Klein–Gordon levels of a spinless particle in the tanh-regularized Coulomb potential, from both sides

In the continuum in two dimensions (ħ = c = 1, unit mass), (E − V)²ψ = (1 − ∇²)ψ with V = −1.5 tanh(r)/r. Bound the lowest positive E for |m| = 1, |m| = 2 and |m| = 3. Errors are relative to the binding energy 1 − E.

Bounds are rounded outwards (lower ones down, upper ones up). Errors come from the printed numbers.

In each sector, and for any φ(r), completing a square gives 1 − ∇² ≥ M = 1 + φ′ + (2|m| + 1)φ/r − φ². A solution needs (E − V)² ≥ M somewhere, and V ≤ 0, so E ≥ inf L with L = V + √M. From above, a trial energy E < 1 is at or above the level once ⟨(E − V)²⟩ ≥ 1 + ⟨p²⟩ in some state, so any reduced radial function u gives E ≤ ⟨V⟩ + √(1 + ⟨p²⟩ − ⟨V²⟩ + ⟨V⟩²). From a simple start, and with coefficients from convex optimization, each step adds the term that does best and can be rounded and proved in interval arithmetic, with near ties going to the shorter formula. A few of the others, picked by rank, are compared with it, using unrounded and uncertified optima. The tables give L at a few radii, the lower bound's error, and the time to round and prove it. Errors are measured from the middle of a validated node count's interval.

Take |m| = 1.
1. With φ = 0.86, M = 2.58/r + 0.2604 and L ≥ 0.501, tightest at r ≈ 1.4.
2. Adding r/(4 + r²) removes 42% of the error. That gain would be 96% as large with e^(−2r) and 11% with r/√(0.04 + r²). The constant drops out. With φ = 3.2r/(4 + r²), M = 1 + 12.8/(4 + r²) − 16.64r²/(4 + r²)² and L ≥ 0.525, tightest at r ≈ 2.1.
3. Adding r/(2 + r) removes 78% of the error. That gain would be 65% as large with r/√(100 + r²) and under 1% with r e^(−10r). With φ = 2r/(4 + r²) + 0.703r/(2 + r), M = 1 + 2.812/(2 + r) + 8/(4 + r²) − 0.703r/(2 + r)² − 0.494209r²/(2 + r)² − 2.812r²/((2 + r)(4 + r²)) − 8r²/(4 + r²)² and L ≥ 0.551, tightest at r ≈ 0.55 and 2.8.
4. Adding r/√(4 + r²) removes 61% of the error. That gain would be 98% as large with r e^(−2r) and 66% with 1/(0.2 + r). With φ = 2.02r/(4 + r²) + 1.2r/(2 + r) − 0.37r/√(4 + r²), φ′ + 3φ/r = 4.04(8 + r²)/(4 + r²)² + 1.2(8 + 3r)/(2 + r)² − 0.37(16 + 3r²)/(4 + r²)^(3/2) and L ≥ 0.5555, tightest at r ≈ 0.87 and 2.5.
A node count gives 0.5584130 < E < 0.5584131.
step | L(0.5) | L(1.1) | L(2) | L(3.2) | L(5) | error | time
1 | 0.942 | 0.523 | 0.522 | 0.566 | 0.581 | 13% | 30 ms
2 | 0.558 | 0.556 | 0.526 | 0.562 | 0.673 | 7.6% | 80 ms
3 | 0.5512 | 0.5615 | 0.5576 | 0.5523 | 0.5773 | 1.7% | 0.1 s
4 | 0.5659 | 0.5567 | 0.5570 | 0.5579 | 0.5737 | 0.66% | 0.2 s
u = r^(3/2) e^(−0.81r) has ⟨p²⟩ = 0.6561, ⟨V⟩ ≈ −0.69305 and ⟨V²⟩ ≈ 0.55777, so the root is about 1.25644 and E ≤ 0.5634 (1.1%). u = r^(3/2) e^(−0.932√(r² + 1)) has ⟨p²⟩ ≈ 0.6761284, ⟨V⟩ ≈ −0.7091691 and ⟨V²⟩ ≈ 0.5721095, so the root is about 1.2676513 and E ≤ 0.558483 (0.016%). The Schrödinger level, near 0.6181 with its rest mass, is too high by about 14%.

Take |m| = 2. As V ≥ −1.5/r, N = ½ + √(4 − 2.25) ≈ 1.82288 gives E ≥ N/√(N² + 2.25) ≥ 0.772 (12%).
1. With φ = 0.656, M = 3.28/r + 0.569664 and L ≥ 0.754, tightest at r ≈ 1.6 and ∞.
2. Adding r/(4 + r²) removes 93% of the error. That gain would be 96% as large with r e^(−0.5r). With φ = 0.6 + 0.574r/(4 + r²), M = 3/r + 0.64 + 3.444/(4 + r²) − 0.6888r/(4 + r²) − 1.477476r²/(4 + r²)² and L ≥ 0.7936, tightest at r ≈ 2.7.
3. Adding e^(−0.2r) removes 73% of the error. That gain would be 85% as large with r e^(−2r). With φ = 0.56 + 1.42r/(4 + r²) − 0.312e^(−0.2r), M = 2.8/r + 0.6864 − 1.56e^(−0.2r)/r + 0.41184e^(−0.2r) − 0.097344e^(−0.4r) + 8.52/(4 + r²) − 1.5904r/(4 + r²) + 0.88608r e^(−0.2r)/(4 + r²) − 4.8564r²/(4 + r²)² and L ≥ 0.79562, tightest at r ≈ 3.7.
A node count gives 0.796366 < E < 0.796367.
step | L(1) | L(2.3) | L(3.8) | L(5.9) | L(9) | error | time
1 | 0.820 | 0.774 | 0.803 | 0.807 | 0.800 | 21% | 30 ms
2 | 0.8903 | 0.7940 | 0.7937 | 0.7938 | 0.7948 | 1.4% | 70 ms
3 | 0.8115 | 0.79642 | 0.79563 | 0.79648 | 0.79623 | 0.37% | 0.1 s
u = r^(5/2) e^(−0.69r) has ⟨p²⟩ = 0.4761, ⟨V⟩ ≈ −0.405378 and ⟨V²⟩ ≈ 0.195739, so the root is about 1.201954 and E ≤ 0.79658 (0.10%).

Take |m| = 3. As V ≥ −1.5/r, N = ½ + √(9 − 2.25) ≈ 3.09808 gives E ≥ N/√(N² + 2.25) ≥ 0.90005 (0.34%).
1. With φ = 0.51, M = 3.57/r + 0.7399 and L ≥ 0.8595, tightest at r ≈ 1.6 and ∞.
2. Adding r/(1 + r²) removes 99.6% of the error. That gain would be 99.9% as large with r/(0.5 + r). With φ = 0.435 + 0.403r/(1 + r²), M = 3.045/r + 0.810775 + 3.224/(1 + r²) − 0.35061r/(1 + r²) − 0.968409r²/(1 + r²)² and L ≥ 0.90022, tightest at r ≈ 4.1 and 10.
3. Adding r e^(−2r) removes 48% of the error. That gain would be 82% as large with r/(0.25 + r²). With φ = 0.43526 + 0.396r/(1 + r²) − 1.1r e^(−2r), M = 3.04682/r + 0.8105487324 + 3.168/(1 + r²) − 0.34472592r/(1 + r²) − 0.948816r²/(1 + r²)² − 8.8e^(−2r) + 3.157572r e^(−2r) + 0.8712r²e^(−2r)/(1 + r²) − 1.21r²e^(−4r) and L ≥ 0.900302, tightest at r ≈ 5.9 and ∞.
A node count gives 0.9003897 < E < 0.9003898.
step | L(3) | L(5) | L(7.7) | L(11) | L(20) | error | time
1 | 0.8917 | 0.9058 | 0.9023 | 0.8954 | 0.8833 | 41% | 30 ms
2 | 0.90098 | 0.90025 | 0.90024 | 0.90023 | 0.90028 | 0.17% | 0.1 s
3 | 0.90165 | 0.900332 | 0.900314 | 0.900316 | 0.900314 | 0.088% | 0.2 s
u = r^(7/2) e^(−0.49r) has ⟨p²⟩ = 0.2401, ⟨V⟩ ≈ −0.209830 and ⟨V²⟩ ≈ 0.051210, so the root is about 1.110369 and E ≤ 0.90054 (0.15%). u = r^3.21 e^(−0.447r) has ⟨p²⟩ ≈ 0.2378432, ⟨V⟩ ≈ −0.2086637 and ⟨V²⟩ ≈ 0.0513589, so the root is about 1.1090648 and E ≤ 0.900402 (0.012%).

Without the node counts, the best bounds above put the steps from one of these levels to the next between 0.2371 and 0.2411, and between 0.1037 and 0.1048.